Free energy of the repulsive lattice gas on the king's-move lattice

The infinite king's-move lattice has a site at each integer (x,y). Bonds join sites that differ by (1,0), (0,1), (1,−1) or (1,1). Each site holds n = 0 or 1 particles. The Boltzmann weight has a factor (1/3)^(nᵢnⱼ) for each bond. Bound κ = lim Z^(1/N), where Z sums these weights on a rectangle of N sites with free boundaries. The free energy per site is −kT ln κ.

Bounds are rounded outwards (lower ones down, upper ones up), and the gaps between them come from the printed numbers.

Let λₙ and μₙ be the growth factors of Z per row on an open strip and on a cylinder, with rows of n sites. Building Z column by column instead uses a matrix S that is symmetric, because the weights are mirror symmetric. Rayleigh's principle for S, with half of a strip as trial vector, gives κ^(n−m) ≥ λₙ/λₘ for odd m < n, and tr Sⁿ gives κⁿ ≤ μₙ for even n (Calkin–Wilf).

Each growth factor is the top eigenvalue of a transfer matrix T. Rows equivalent under spatial symmetry form one class. Entry (i, j) sums the weights of all rows of class j that can follow one of class i.

Strip of 1, on 0, 1: 3T = [3 3; 3 1], so λ₁ = (2 + √10)/3 ≈ 1.7208.
Strip of 2, on 00, 01, 11: 243T = [243 486 81; 243 162 9; 243 54 1] maps (25, 15, 12) to (14337, 8613, 6897), so 14337/25 ≤ 243λ₂ ≤ 6897/12. Numerically, λ₂ ≈ 2.3614.
Cylinder of 2, joined both ways round, on 00, 01, 11: 6561T = [6561 13122 729; 6561 2916 27; 6561 486 1] maps (21, 12, 10) to (302535, 173043, 143623), so 143623/10 ≤ 6561μ₂ ≤ 173043/12. Numerically, μ₂ ≈ 2.1965.
Strip of 3, on 000, 001, 010, 011, 101, 111: 19683T = [19683 39366 19683 13122 19683 2187; 19683 26244 6561 2916 6561 243; 19683 13122 6561 1458 2187 81; 19683 8748 2187 324 729 9; 19683 13122 2187 486 2187 27; 19683 4374 729 54 243 1] maps (36, 23, 17, 14, 16, 12) to (2473497, 1572453, 1178307, 963279, 1089693, 826239), so 1089693/16 ≤ 19683λ₃ ≤ 1178307/17. Numerically, λ₃ ≈ 3.4854.

Each eigenvalue lies between a Rayleigh quotient and the largest ratio (Tv)ᵢ/vᵢ of a positive vector (Collatz–Wielandt), and what follows uses those enclosures unrounded, or the exact values. The table skips some odd n, takes the best m, and gives the least gap so far in ln κ over the estimated entropy, Δ ≈ 0.463 per site.
n | m | κ ≥ | κ ≤ | gap/Δ | time
2 | 1 | 1.3723 | 1.4821 | 17% | <0.01 s
3 | 1 | 1.4231 | – | 8.8% | <0.01 s
4 | 3 | 1.4362 | 1.4482 | 1.8% | <0.01 s
5 | 3 | 1.4432 | – | 0.75% | <0.01 s
6 | 5 | 1.4451 | 1.4467 | 0.24% | <0.01 s
8 | 7 | 1.44631 | 1.44650 | 0.028% | <0.01 s
10 | 9 | 1.446465 | 1.446490 | 0.0037% | <0.01 s
12 | 11 | 1.4464853 | 1.4464886 | 0.00049% | 0.03 s
14 | 13 | 1.44648801 | 1.44648843 | 6.3×10⁻⁵% | 0.1 s
16 | 15 | 1.446488366 | 1.446488420 | 8.1×10⁻⁶% | 0.6 s

Parity matters here: λ₃/λ₂ = 1.476 exceeds κ and μ₃^(1/3) = 1.4400 is below κ.

Altogether 0.369138802 ≤ ln κ ≤ 0.369138840. With all weights raised to the powers 1 ∓ 0.0005, μ₁₆ gives κ ≤ 1.446556426 and κ ≤ 1.446420469. As ln κ is convex in that power, chords to κ ≥ 1.446488366 bound its slope, the mean log weight per site: −0.09411 ≤ ⟨ln w⟩ ≤ −0.09388. So the entropy has 0.46301 ≤ ln κ − ⟨ln w⟩ ≤ 0.46325.